Weighted cluster bounds for the Hubbard model on the edge-centred cubic lattice at n = 3/4

Spin-½ electrons move on an infinite three-dimensional lattice with sites A, B, C and D in each cell. Each cell's bonds, with the far end's cell offset in brackets, are A–B, A–C, A–D, B–A(1,0,0), C–A(0,1,0), D–A(0,0,1). Coordination numbers are 6 for A, and 2 for B, C and D.

  H = −Σ_bonds t T_ij + Σ_sites U d_i,

with T_ij = Σ_σ (c†_iσ c_jσ + h.c.), n_i = n_i↑ + n_i↓ and d_i = n_i↑ n_i↓. Here t = 1 and U = 2. There are n = 3/4 electrons per site, or 3 per cell, and e is the ground-state energy per site. How well do clusters of 2 to 9 sites, and stars, bound e from below?

Bounds are rounded outwards (lower ones down, upper ones up), and levels are rounded down unless marked “about”. Unless stated otherwise, gaps and percentages come from the printed numbers.

Single bonds. Sharing each site's terms equally among its bonds writes H − μ Σ n_i, with μ = −2.5, as a sum of two-site operators h.
  6 per cell (1 = A, 2 = B): h = −T_12 + (1/3) d_1 + d_2 + (5/12) n_1 + 1.25 n_2. Its covalent and two ionic singlets form [[5/3, −√2, −√2], [−√2, 7/6, 0], [−√2, 0, 3.5]]. With N = 0 to 4 electrons the lowest levels are 0, −0.25, 25/12 − (1/12)√793 ≥ −0.2634, 23/12 and 14/3.
A cell has ⟨Σ n_i⟩ = 3, so e ≥ [6 × (−0.2634) − 2.5 × 3]/4 = −2.2701.

Stars. Give each site its own terms, with μ = 0.2, and half of each of its bonds. Its neighbours then enter through a single orbital 2, with hopping ½√(Σt²).
  A: Σt² = 6 × 1², so h = −√1.5 T_12 + 2 d_1 − 0.2 n_1, with lowest levels 0, −0.1 − 0.1√151 ≥ −1.3289, −2.2851, 0.7 − 0.1√231 ≥ −0.8199 and 1.6 for N = 0 to 4.
  B, C and D: Σt² = 2 × 1², so h = −√0.5 T_12 + 2 d_1 − 0.2 n_1, with lowest levels 0, −0.1 − 0.1√51 ≥ −0.8142, −1.3083, 0.7 − 0.1√131 ≥ −0.4446 and 1.6 for N = 0 to 4.
So e ≥ [−2.2851 + 3 × (−1.3083) + 0.2 × 3]/4 = −1.4025.

Upper bounds come from trial states. Uncorrelated sites, filled at random so as to minimize just the on-site terms, have energy 0. A Hartree–Fock state in a doubled cell (local spins up to 0.30, hardly any net spin, densities that differ by up to 0.42 on equivalent sites) gives e ≤ −0.9623. Separate rods holding 5/6 of the bonds, in matrix-product states of bond dimension 50, give e ≤ −0.8147. A gap is the distance from a lower bound to −0.9623, relative to the energy 0.9623 gained over the uncorrelated sites.

Anderson's clusters. Averaging a ground state over the lattice's symmetries keeps its energy and gives equivalent terms equal means. The equivalent sites are B ~ C ~ D. So if a cluster operator h has the same total coefficient, for each type of term, as one cell of H − μ Σ n_i, then 4e − 3μ = ⟨h⟩, which is at least the lowest level λ of h over all sectors of particle number and Sᶻ. Each bound has its own best μ, and a cluster's means refer to a mixture of the lowest states of h with the right density. The table gives the lower bound on e when each total is shared equally, and when the shares are optimized. Sites are named by position, so B100 is site B of cell (1,0,0).
row | sites | shape | bonds | largest sector | equal weights | optimized | gap | seconds
(a) | A000 B000 C000 | path | 2 | 9 | −1.8725 | −1.8725 | 95% | <0.1
(b) | A000 B000 A100 | path | 2 | 9 | −1.8302 | −1.8302 | 90% | <0.1
(c) | A000 B000 C000 D000 | star | 3 | 36 | −1.5175 | −1.5175 | 58% | <0.1
(d) | A000 B000 C000 A010 | path | 3 | 36 | −1.7476 | −1.6867 | 75% | 0.1
(e) | B010 C100 A110 B110 C110 | star | 4 | 100 | −1.3124 | −1.3124 | 36% | <0.1
(f) | A000 B000 C000 A010 A100 | path | 4 | 100 | −1.7238 | −1.6716 | 74% | 0.1
(g) | B011 C101 D110 A111 B111 C111 | star | 5 | 400 | −1.1667 | −1.1667 | 21% | 0.1
(h) | A000 B000 C000 D000 A001 A010 | tree | 5 | 400 | −1.6337 | −1.4978 | 56% | 0.4
(i) | B011 C101 D110 A111 B111 C111 D111 | star | 6 | 1225 | −1.0607 | −1.0607 | 10% | 0.5
(j) | A000 B000 C000 A010 B010 A100 C100 A110 | 8-ring | 8 | 4900 | −1.5711 | −1.5711 | 63% | 2
(k) | A011 B011 C101 D110 A111 B111 C111 D111 | tree | 7 | 4900 | −1.2429 | −1.0605 | 10% | 6
(l) | A011 B011 C101 D110 A111 B111 C111 D111 A211 | tree | 8 | 15876 | −1.3692 | −1.0603 | 10% | 36
With equal weights (f), (h), (j), (k) and (l) each lose to some smaller cluster. At equal size, optimized (k) beats (j) despite having fewer bonds.

Number the sites as listed, from 1. Row (d) has bonds 12 13 34. Its optimized weights, at μ = −0.43, round to
  h = −1.28 T_12 − 2.74 T_13 − 1.98 T_34 + 1.94 d_1 + 0.06 d_4 + 0.58 d_2 + 5.42 d_3 − 0.02 n_1 + 0.45 n_4 + 0.44 n_2 + 0.85 n_3.
With 0, 1, 2, … electrons the lowest levels are about 0.00, −3.11, −5.35, −5.457, −5.456, −3.94, −2.21, 3.38, 11.44. The proved minimum gives e ≥ [−5.4567 − 0.43 × 3]/4 ≥ −1.6867.

Row (f) has bonds 12 13 25 34. Its optimized weights, at μ = −0.11, round to
  h = −4.14(T_12 + T_13)/2 − 1.86(T_25 + T_34)/2 + 1.64 d_1 + 0.36(d_4 + d_5)/2 + 6(d_2 + d_3)/2 + 0.31 n_1 − 0.2(n_4 + n_5)/2 + 0.33(n_2 + n_3)/2.
The levels are about 0.00, −2.86, −5.16, −5.82, −6.356, −6.27, −6.10, −4.46, −1.80, 3.24, 8.88. The proved minimum gives e ≥ [−6.3561 − 0.11 × 3]/4 ≥ −1.6716.

Row (h) has bonds 12 13 14 36 45. Its optimized weights, at μ = 0.12, round to
  h = −1.61 T_12 − 3.78(T_13 + T_14)/2 − 0.61(T_36 + T_45)/2 + 1.96 d_1 + 0.04(d_5 + d_6)/2 + 1.12 d_2 + 4.88(d_3 + d_4)/2 − 0.4 n_1 + 0.28(n_5 + n_6)/2 − 0.11 n_2 − 0.25(n_3 + n_4)/2.
The levels are about 0.00, −3.39, −6.19, −6.319, −6.353, −6.351, −6.29, −5.91, −5.30, −4.19, −2.30, 2.09, 7.04. The proved minimum gives e ≥ [−6.3533 + 0.12 × 3]/4 ≥ −1.4984. A separate certificate, not shown, has less rounded coefficients, and its own minimum over all particle numbers gives −1.4978.

Row (k) has bonds 12 25 35 45 56 57 58. In its certificate, at μ = 0.15, h is the sum over rows of the coefficient times the average of the operators.
operators | equal share | mean at equal shares (uncertified) | optimized coefficient, rounded
T_ij, total −6:
  T_12 | 1/7 | 1.83 | 0
  T_25 | 1/7 | 0.60 | −1.01
  T_35, T_45, T_56, T_57, T_58 | 5/7 | 0.84 | −4.99
d_i on A, total 2:
  d_1 | 1/2 | 0.17 | 0
  d_5 | 1/2 | 0.20 | 2
d_i on B, C and D, total 6:
  d_2 | 1/6 | 0.19 | 1.08
  d_3, d_4, d_6, d_7, d_8 | 5/6 | 0.03 | 4.92
n_i on A, total −0.15:
  n_1 | 1/2 | 0.97 | 0
  n_5 | 1/2 | 0.93 | −0.15
n_i on B, C and D, total −0.45:
  n_2 | 1/6 | 1.00 | −0.08
  n_3, n_4, n_6, n_7, n_8 | 5/6 | 0.62 | −0.37
The levels are about 0.00, −2.56, −4.677, −4.682, −4.691, −4.691, −4.694, −4.694, −4.694, −4.61, −3.81, −2.97, −2.13, −1.28, −0.37, 2.92, 6.80. The proved minimum gives e ≥ [−4.6940 + 0.15 × 3]/4 = −1.0610. A separate certificate with less rounded coefficients gives −1.0605. Equal weights let ⟨T_12⟩ exceed ⟨T_25⟩ by 1.23, and the optimum brings both to about 0.80. Site 1 ends up unused.

Reweighting (k) gains 0.1824, or 65% of its gap at equal weights. By the unrounded bounds of separate runs, reweighting only T_ij gives 77% of that gain, only d_i gives 30% and only n_i gives 28%. Reweighting all but T_ij gives 40%, all but d_i gives 79% and all but n_i gives 97%.

The gap 0.0982 of (k) splits among the terms of H by the difference of their uncertified means:
term | coefficient per site | mean in the bound | in the best trial state | part of the gap
T_ij | −1.5 | 0.7956 | 0.7804 | 0.0228
d_i on A | 0.5 | 0.1685 | 0.2097 | 0.0206
d_i on B, C and D | 1.5 | 0.0325 | 0.0689 | 0.0546
These approximate parts add up to 0.0980.

Result: −1.0603 ≤ e ≤ −0.9623, a gap of 10%. The lower bound comes from row (l), by a separate certificate that is not shown.